Testing a bound from the variance for a hindered plane rotor

(a) A plane rotor has H = −d²/dθ² + V with V = −2 cos 2θ − (1/4) cos 3θ, on 2π-periodic functions and in units of its rotational constant. E₀ is its lowest energy among states odd in θ. Writing ψ = f(θ) sin θ turns H into −∇² + V on f, where ∇²f = f″ + 2f′ cot θ, with weight sin²θ, and V gains the constant 1. With c = cos θ ∈ [−1, 1] and the constant 1 included, V = −c³ − 4c² + 3c/4 + 3. The state f = 1 + c/4 has mean energy η and variance σ². Let C = η − σ. Prove or refute the claim E₀ ≥ C.
(b) As in (a), with V = −2 cos 2θ − cos 3θ (which becomes −4c³ − 4c² + 3c + 3).

Bounds are rounded outwards (lower ones down, upper ones up), energy variances are rounded up, and in the proof C is rounded towards E₀. Gaps and percentages come from the rounded numbers as printed.

(a) For f = 1 + c/4, (H − 2)f = −c⁴/4 − 2c³ − 61c²/16 + 7c/4 + 1. Averaging over the normalized measure, ⟨cⁿ⁺²⟩/⟨cⁿ⟩ = (n + 1)/(n + 4) and odd moments vanish, so ⟨c²⟩ = 1/4, ⟨c⁴⟩ = 1/8, ⟨c⁶⟩ = 5/64 and ⟨c⁸⟩ = 7/128. Then
  ‖f‖² = ⟨c²/16 + c/2 + 1⟩ = 1/64 + 1 = 65/64
  (f, (H − 2)f) = ⟨−c⁵/16 − 3c⁴/4 − 189c³/64 − 27c²/8 + 2c + 1⟩ = −3/32 − 27/32 + 1 = 1/16
  ‖(H − 2)f‖² = ⟨c⁸/16 + c⁷ + 189c⁶/32 + 115c⁵/8 + 1801c⁴/256 − 555c³/32 − 73c²/16 + 7c/2 + 1⟩ = 7/2048 + 945/2048 + 1801/2048 − 73/64 + 1 = 2465/2048
so η = 2 + (1/16)/(65/64) = 134/65 and σ² = (2465/2048)/(65/64) − (4/65)² < 1.19. Exactly, σ² = 159713/135200, so C = 134/65 − √(159713/135200) < 0.9747. Some point of the spectrum lies within σ of η, but it need not be the lowest.

For real W(θ), integrating ‖f′ + Wf‖² by parts gives H = A†A + U, with A = d/dθ + W and U = V + div W − W², where div W = W′ + 2W cot θ. As A†A ≥ 0, E₀ ≥ inf U, and a number lies under U if the difference can be written with no negative term. With W = ac sin θ, U = a²c⁴ − c³ + (−a² + 4a − 4)c² + 3c/4 + 3 − a, and inf U is largest near a = 0.995. For W = c sin θ,
  div W = 4c² − 1 and W² = c² − c⁴
  U = c⁴ − c³ − c² + 3c/4 + 2
  U − 3/2 = c⁴ − c³ − c² + 3c/4 + 1/2 = (c² − c/2 − 2/3)² + (1/12)(c + 1/2)² + 5/144 ≥ 0
so E₀ ≥ 3/2 = 1.5. That exceeds C, so the claim is true here.

Upper bound. The mean energy of any trial state is at least E₀. Take f = 1 − c/2, so that f′ = (1/2) sin θ. Averaging over the normalized measure, ⟨cⁿ⁺²⟩/⟨cⁿ⟩ = (n + 1)/(n + 4) and odd moments vanish, so ⟨c²⟩ = 1/4. Then
  norm = ⟨c²/4 − c + 1⟩ = 1/16 + 1 = 17/16
  kinetic = ⟨−c²/4 + 1/4⟩ = −1/16 + 1/4 = 3/16
  potential = ⟨−c⁵/4 + 51c³/16 − 4c² − 9c/4 + 3⟩ = −1 + 3 = 2
and E₀ ≤ (3/16 + 2)/(17/16) = 35/17 < 2.0589.

A more flexible state does better. Take f = 1 − c/5 + 3c²/5, so that f′ = (1/5 − 6c/5) sin θ. With ⟨c⁴⟩ = 1/8 and ⟨c⁶⟩ = 5/64 as well,
  norm = ⟨9c⁴/25 − 6c³/25 + 31c²/25 − 2c/5 + 1⟩ = 9/200 + 31/100 + 1 = 271/200
  kinetic = ⟨−36c⁴/25 + 12c³/25 + 7c²/5 − 12c/25 + 1/25⟩ = −9/50 + 7/20 + 1/25 = 21/100
  potential = ⟨−9c⁷/25 − 6c⁶/5 − c⁵/100 − 183c⁴/50 + 81c³/100 − 29c²/50 − 9c/20 + 3⟩ = −3/32 − 183/400 − 29/200 + 3 = 1843/800
and E₀ ≤ (21/100 + 1843/800)/(271/200) = 2011/1084 < 1.8552.

So 1.5000 ≤ E₀ ≤ 1.8552, a gap of 8.7% of the height above the bottom of the well (4.10). Numerically (uncertified) E₀ ≈ 1.85172. On the same scale the lower bound misses it by 8.6%, and the upper bounds 2.0589 and 1.8552 by 5.1% and 0.085%. C ≈ 0.97466 lies below the numerical E₀ by 21% of that scale. The next level in this sector is near 3.92, against η ≈ 2.06.

(b) For f = 1 + c/4, (H − 2)f = −c⁴ − 5c³ − 13c²/4 + 4c + 1. Averaging over the normalized measure, ⟨cⁿ⁺²⟩/⟨cⁿ⟩ = (n + 1)/(n + 4) and odd moments vanish, so ⟨c²⟩ = 1/4, ⟨c⁴⟩ = 1/8, ⟨c⁶⟩ = 5/64 and ⟨c⁸⟩ = 7/128. Then
  ‖f‖² = ⟨c²/16 + c/2 + 1⟩ = 1/64 + 1 = 65/64
  (f, (H − 2)f) = ⟨−c⁵/4 − 9c⁴/4 − 93c³/16 − 9c²/4 + 17c/4 + 1⟩ = −9/32 − 9/16 + 1 = 5/32
  ‖(H − 2)f‖² = ⟨c⁸ + 10c⁷ + 63c⁶/2 + 49c⁵/2 − 503c⁴/16 − 36c³ + 19c²/2 + 8c + 1⟩ = 7/128 + 315/128 − 503/128 + 19/8 + 1 = 251/128
so η = 2 + (5/32)/(65/64) = 28/13 and σ² = (251/128)/(65/64) − (2/13)² = 3223/1690. So C = 28/13 − √(3223/1690) < 0.773.

With W = ac sin θ, U = a²c⁴ − 4c³ + (−a² + 4a − 4)c² + 3c + 3 − a, and inf U is largest near a = 0.939. For W = (14c/15) sin θ,
  div W = 56c²/15 − 14/15 and W² = 196c²/225 − 196c⁴/225
  U = 196c⁴/225 − 4c³ − 256c²/225 + 3c + 31/15
  U − 4/5 = 196c⁴/225 − 4c³ − 256c²/225 + 3c + 19/15 = (1 − c)[(c + 1/2)²(7919/4950 − 196c/225) + (11881/4950)(c + 131/218)²] ≥ 0
so E₀ ≥ 4/5 = 0.8. That exceeds C, so the claim is true here.

Upper bound. Take f = 1 − c/2, so that f′ = (1/2) sin θ. Averaging over the normalized measure, ⟨cⁿ⁺²⟩/⟨cⁿ⟩ = (n + 1)/(n + 4) and odd moments vanish, so ⟨c²⟩ = 1/4 and ⟨c⁴⟩ = 1/8. Then
  norm = ⟨c²/4 − c + 1⟩ = 1/16 + 1 = 17/16
  kinetic = ⟨−c²/4 + 1/4⟩ = −1/16 + 1/4 = 3/16
  potential = ⟨−c⁵ + 3c⁴ + 3c³/4 − 25c²/4 + 3⟩ = 3/8 − 25/16 + 3 = 29/16
and E₀ ≤ (3/16 + 29/16)/(17/16) = 32/17 < 1.883.

A more flexible state does better. Take f = 1 − c/2 + c²/2, so that f′ = (1/2 − c) sin θ. With ⟨c⁶⟩ = 5/64 as well,
  norm = ⟨c⁴/4 − c³/2 + 5c²/4 − c + 1⟩ = 1/32 + 5/16 + 1 = 43/32
  kinetic = ⟨−c⁴ + c³ + 3c²/4 − c + 1/4⟩ = −1/8 + 3/16 + 1/4 = 5/16
  potential = ⟨−c⁷ + c⁶ − 9c⁵/4 − 7c⁴/4 + 9c³/4 − 13c²/4 + 3⟩ = 5/64 − 7/32 − 13/16 + 3 = 131/64
and E₀ ≤ (5/16 + 131/64)/(43/32) = 151/86 < 1.756.

So 0.800 ≤ E₀ ≤ 1.756, a gap of 20% of the height above the bottom of the well (4.75). Numerically (uncertified) E₀ ≈ 1.7454. On the same scale the lower bound misses it by 20%, and the upper bounds 1.883 and 1.756 by 2.9% and 0.22%. C ≈ 0.7729 lies below the numerical E₀ by 20% of that scale. The next level in this sector is near 4.00, against η ≈ 2.15.